The mixture A₂B in a three-dimensional trap, with Coulomb forces

Two bosons A of mass 3 and one particle B of mass 1 move in ℝ³, each with p²/2m + ½mx² (ħ = ω = 1). A pair at distance r has V = 0.5/r for AA and V = 0.5/r for AB. E is the ground-state energy.

Bounds, including those on the pairs' levels, are rounded outwards (lower ones down, upper ones up). The gap and its percentage come from the printed numbers.

The total mass is 6 + 1 = 7. Post's identity makes H − 3/2 a sum of pair terms ½wp² + ½kr² + V, with k = mm′/7 and w = (m + m′)²/(7mm′). Bazley's projection certifies their levels.
pair | number | k | w | √(wk) | first order | level ≥
AA | 1 | 9/7 | 4/7 | 0.8571 | 1.2857 + 0.6910 | 1.9174
AB | 2 | 3/7 | 16/21 | 0.5714 | 0.8571 + 0.4886 | 1.3016
So E ≥ 1.5 + 1.9174 + 2 × 1.3016 = 6.0206.

The internal kinetic energy of A₂ can be reshared, since any normalized mix of pᵢ − P/N, pⱼ − P′/N′ and two species' relative momentum is conjugate to r, with P and P′ their total momenta. A share s from N bosons of total mass M gives like pairs w = 4s/M, and n unlike pairs √w = Σ√(s(N − 1)²/Mn) + √((M + M′)²/7MM′n). A gives 0.86 (was 6/7) to AA and 0.14 (was 1/7) to AB (0.33 s to optimize).
pair | w, rounded down | √(wk) | first order | level ≥
AA | 0.86 × 2/3 ≥ 0.57333 | 0.8586 | 1.2879 + 0.6904 | 1.9192
AB | [√(0.14 × 1/12) + √(7/12)]² ≥ 0.75999 | 0.5707 | 0.8561 + 0.4889 | 1.3008
Now E ≥ 1.5 + 1.9192 + 2 × 1.3008 = 6.0208.

From above take exp(−½Σar²), with a = 1 for AA and 0.33 for AB. A pair has ⟨r²⟩ = (3/2)R and ⟨1/r⟩ = 2/√(πR), where R is its resistance in a network of conductances a. Modes within A have stiffness 2 × 1 + 1 × 0.33 = 2.33. Energies are rounded up.
pair | R | (3/4)a(1/m + 1/m′) | (3/4)kR | ⟨V⟩ | all such pairs
AA | 2/2.33 ≈ 0.8584 | 0.5000 | 0.8278 | 0.6090 | 1.9368
AB | (1/2)/2.33 + 1/0.6600 ≈ 1.7297 | 0.3300 | 0.5560 | 0.4290 | 2.6300
With the centre of mass, E ≤ 6.0668.

So 6.0208 ≤ E ≤ 6.0668. The gap 0.0460 is 3.1% of the trial state's Σ|⟨V⟩| = 1.47, and resharing gained little. Gaussians of the unrounded widths overshoot the reshared levels by totals of 0.0185 for AA and 0.0275 for AB, leaving under 0.0001 for the trial state's extra kinetic energy and rounding.

Scaling every V gives:
V for AB | A's share to AB | Post | reshared | upper
0.1/r | 0.14 | 4.826 | 4.826 | 4.830
2/r | 0.14 | 9.521 | 9.521 | 9.968